Weighted clusters for the spin-1/2 XY model on the Cairo pentagonal lattice with centred pentagons, J = (−1, −1, −1, −1, −1), Δ = 0

Spins 1/2 sit on the infinite Cairo pentagonal lattice with centred pentagons. Its 2D cell has ten sites (A1, A2, B1 to B4, C1 to C4), and B3(0,−1) is B3 shifted by (0,−1) cells. Each cell's 30 bonds form five symmetry classes:
class 1, J₁ = −1: A1–B1, A1–B2, A1–B3(0,−1), A1–B4, A2–B1(1,1), A2–B2(1,0), A2–B3, A2–B4 (making a connected net)
class 2, J₂ = −1: B1–B4(−1,0), B2–B3 (making dimers)
class 3, J₃ = −1: A1–C1, A1–C2, A1–C3, A1–C4, A2–C1, A2–C2(0,1), A2–C3(1,1), A2–C4(1,0) (spokes, making a connected net)
class 4, J₄ = −1: B1–C3, B2–C4, B3–C2(0,1), B4–C1 (spokes, making dimers)
class 5, J₅ = −1: B1–C2(−1,0), B1–C4, B2–C1, B2–C3(0,1), B3–C1, B3–C3(0,1), B4–C2, B4–C4(1,0) (spokes, making squares)
H = Σ J (SˣᵢSˣⱼ + SʸᵢSʸⱼ + Δ SᶻᵢSᶻⱼ) counts each bond once, with Δ = 0 and ħ = 1. Bound the ground-state energy per site, e.

Bounds are rounded outwards (lower ones down, upper ones up). Gaps and percentages come from the printed numbers.

Let t₁, t₂, t₃, t₄, t₅ be the means of ⟨SˣSˣ + SʸSʸ⟩ over each class and z₁, z₂, z₃, z₄, z₅ those of ⟨SᶻSᶻ⟩ over each class. Then e = −0.8 t₁ − 0.2 t₂ − 0.8 t₃ − 0.4 t₄ − 0.8 t₅. One bond splits by its total Sᶻ, with levels −0.5, 0.5, 0. Term by term, e ≥ −3 × 0.5 = −1.5000.

Any state bounds e from above. These repeat a unit along the given cell vectors, perhaps with commuting or disjoint gates on top, so that interval arithmetic can evaluate them on the infinite lattice.
optimized unit | repeated by | e ≤
ten unentangled spins | (1,0) (0,1) | −0.75 + 10⁻⁶
ten spins with 30 commuting gates exp(−iθSᶻSᶻ), one a bond, in local axes | (1,0) (0,1) | −0.7939
one 16-site and one 4-site cluster | (1,1) (1,−1) | −0.7801
one 16-site and one 4-site cluster joined by four 4-site gates | (1,1) (1,−1) | −0.7920

For Anderson's cluster bound, spread one cell's total couplings, −8 for t₁, −2 for t₂, −8 for t₃, −4 for t₄, −8 for t₅, 0 for z₁, 0 for z₂, 0 for z₃, 0 for z₄ and 0 for z₅, over the matching terms in a cluster, to make an operator W. Averaged over its symmetry copies, ⟨W⟩ = 10e in the ground state, so e ≥ λ/10 for its lowest eigenvalue λ. The weights can be tuned, and other terms added with weights that cancel over equivalent places, since neither changes that average. These are five of 38 clusters tried with tuned weights, each the best trade-off of bound and simplicity in its size range, except IV, picked as a weaker contrast:
I, B1 with its six neighbours: B1, B4(−1,0), C3, C4, C2(−1,0), A1, A2(−1,−1)
II, B1 with its six neighbours and two further sites: B1, B4(−1,0), C3, C4, C2(−1,0), A1, A2(−1,−1), B2(0,−1), B3(0,−1)
III, a class-4 bond with its seven neighbours and three further sites: B1, C3, B4(−1,0), B2(0,−1), B3(0,−1), C1(0,−1), A1, A2(−1,−1), C4, C2(−1,0), C1, C1(−1,−1)
IV, a class-2 bond with its eight neighbours and two further sites: B1, B4(−1,0), C4, C2(−1,0), C3, C1(−1,0), B2, B3(−1,−1), A1, A1(−1,0), A2(−1,0), A2(−1,−1)
V, a class-4 bond with its seven neighbours and five further sites: B1, C3, B4(−1,0), B2(0,−1), B3(0,−1), C1(0,−1), A1, A2(−1,−1), C4, C2(−1,0), C2, C4(0,−1), A1(−1,0), A2(−1,0)

The table has certified lower bounds on e, with the number of free weights in brackets. The gap is from a row's best bound to the best trial state's energy, relative to that energy's magnitude, 0.7939.
cluster | sites | bonds by class | equal weights | tuned weights | added pair terms | added four-site terms | gap | seconds
I | 7 | 2+1+4+1+4 | −0.8838 | −0.8763 (4) | none free | −0.8763 (5) | 10% | 0.3
II | 9 | 4+2+4+1+6 | −0.8694 | −0.8538 (10) | −0.8537 (12) | not run | 7.5% | 0.6
III | 12 | 4+2+6+1+8 | −0.8596 | −0.8422 (14) | −0.8394 (28) | not run | 5.7% | 4
IV | 12 | 8+1+8+4+4 | −0.8540 | −0.8452 (6) | −0.8452 (8) | not run | 6.5% | 1
V | 14 | 6+2+8+3+8 | −0.8536 | −0.8367 (20) | −0.8342 (42) | not run | 5.1% | 24
On V, tuned weights close 28% of the gap from −0.8536 and added pair terms 4.2%.

Number the sites of IV from 1 to 12. Each row's terms share its weight evenly.
for | terms | equal weight | mean in a ground state of that W | tuned weight
t₁ | 1–9, 1–12, 2–10, 2–11 | −4 | 0.264 | −8.3
t₁ | 7–9, 7–11, 8–10, 8–12 | −4 | 0.304 | 0.3
t₂ | 1–2 | −2 | 0.281 | −2
t₃ | 3–9, 3–11, 4–10, 4–12 | −4 | 0.274 | −7.3
t₃ | 5–9, 5–12, 6–10, 6–11 | −4 | 0.303 | −0.7
t₄ | 1–5, 2–6 | −2 | 0.270 | −1.5
t₄ | 3–7, 4–8 | −2 | 0.281 | −2.5
t₅ | 1–3, 1–4, 2–3, 2–4 | −8 | 0.287 | −8
z₁ | 1–9, 1–12, 2–10, 2–11 | 0 | −0.027 | −1.6
z₁ | 7–9, 7–11, 8–10, 8–12 | 0 | −0.064 | 1.6
z₂ | 1–2 | 0 | −0.038 | 0
z₃ | 3–9, 3–11, 4–10, 4–12 | 0 | −0.034 | −1.5
z₃ | 5–9, 5–12, 6–10, 6–11 | 0 | −0.064 | 1.5
z₄ | 1–5, 2–6 | 0 | −0.030 | 0.9
z₄ | 3–7, 4–8 | 0 | −0.039 | −0.9
z₅ | 1–3, 1–4, 2–3, 2–4 | 0 | −0.045 | 0
Equal weights let t₁ be 0.264 on 1–9 but 0.304 on the equivalent 7–9. Tuning gives these two terms the weights −2.1 and 0.075, and both means become 0.284 in a mixture of the tuned W's lowest states. For total Sᶻ = 0, 1, 2, 3, 4, W's lowest levels are −8.4517, −8.3377, −7.9392, −7.1133, −5.6883, and no other sector goes below the least of them. With these rounded weights, interval Cholesky factorization proves W ≥ −8.4518, so e ≥ −0.8452.

The best lower bound is the table's entry for V with added pair terms, whose certificate isn't printed. So −0.8342 ≤ e ≤ −0.7939, which is 0.0439 to 0.0842 below the unentangled state's −0.75. Quantum Monte Carlo on 1000 sites at temperature 1/40 gives an uncertified −0.8018 ± 0.0002, 80% of the way from the lower bound to the upper.
uncertified mean | optimum of cluster V | best trial state | difference × coefficient in e
t₁ | 0.2792 | 0.2590 | 0.0162
t₂ | 0.2667 | 0.2665 | 0.00004
t₃ | 0.2815 | 0.2626 | 0.0151
t₄ | 0.2807 | 0.2684 | 0.0049
t₅ | 0.2750 | 0.2700 | 0.0040
z₁ | −0.0365 | −0.0210 | 0.0000
z₂ | −0.0279 | −0.0256 | 0.0000
z₃ | −0.0378 | −0.0234 | 0.0000
z₄ | −0.0367 | −0.0289 | 0.0000
z₅ | −0.0333 | −0.0290 | 0.0000
The last column adds up to 0.0402, which differs from cluster V's gap of 0.0403 owing to rounding.

Retuning cluster III, without added terms, at other values of Δ gives these bounds, beside some of its uncertified means:
Δ | e ≥ | z₁ | z₂ | z₃ | z₄ | z₅
−0.6 | −0.9161 | −0.04 | −0.03 | −0.05 | −0.05 | −0.04
−0.4 | −0.8902 | −0.04 | −0.03 | −0.04 | −0.04 | −0.04
−0.2 | −0.8655 | −0.04 | −0.03 | −0.04 | −0.04 | −0.04
0.2 | −0.8204 | −0.03 | −0.03 | −0.04 | −0.04 | −0.03
0.4 | −0.8001 | −0.03 | −0.03 | −0.03 | −0.03 | −0.03
0.8 | −0.7648 | −0.03 | −0.03 | −0.03 | −0.03 | −0.03
Used as a trial state at another Δ, the original ground state has energy e + (−0.8 z₁ − 0.2 z₂ − 0.8 z₃ − 0.4 z₄ − 0.8 z₅)(Δ), which can't be below that row's bound. Since e ≤ −0.7939, Δ = 0.8 gives 0.8 z₁ + 0.2 z₂ + 0.8 z₃ + 0.4 z₄ + 0.8 z₅ ≤ (−0.7648 + 0.7939)/(−0.8) ≤ −0.036 and Δ = −0.6 gives 0.8 z₁ + 0.2 z₂ + 0.8 z₃ + 0.4 z₄ + 0.8 z₅ ≥ (−0.9161 + 0.7939)/0.6 ≥ −0.204.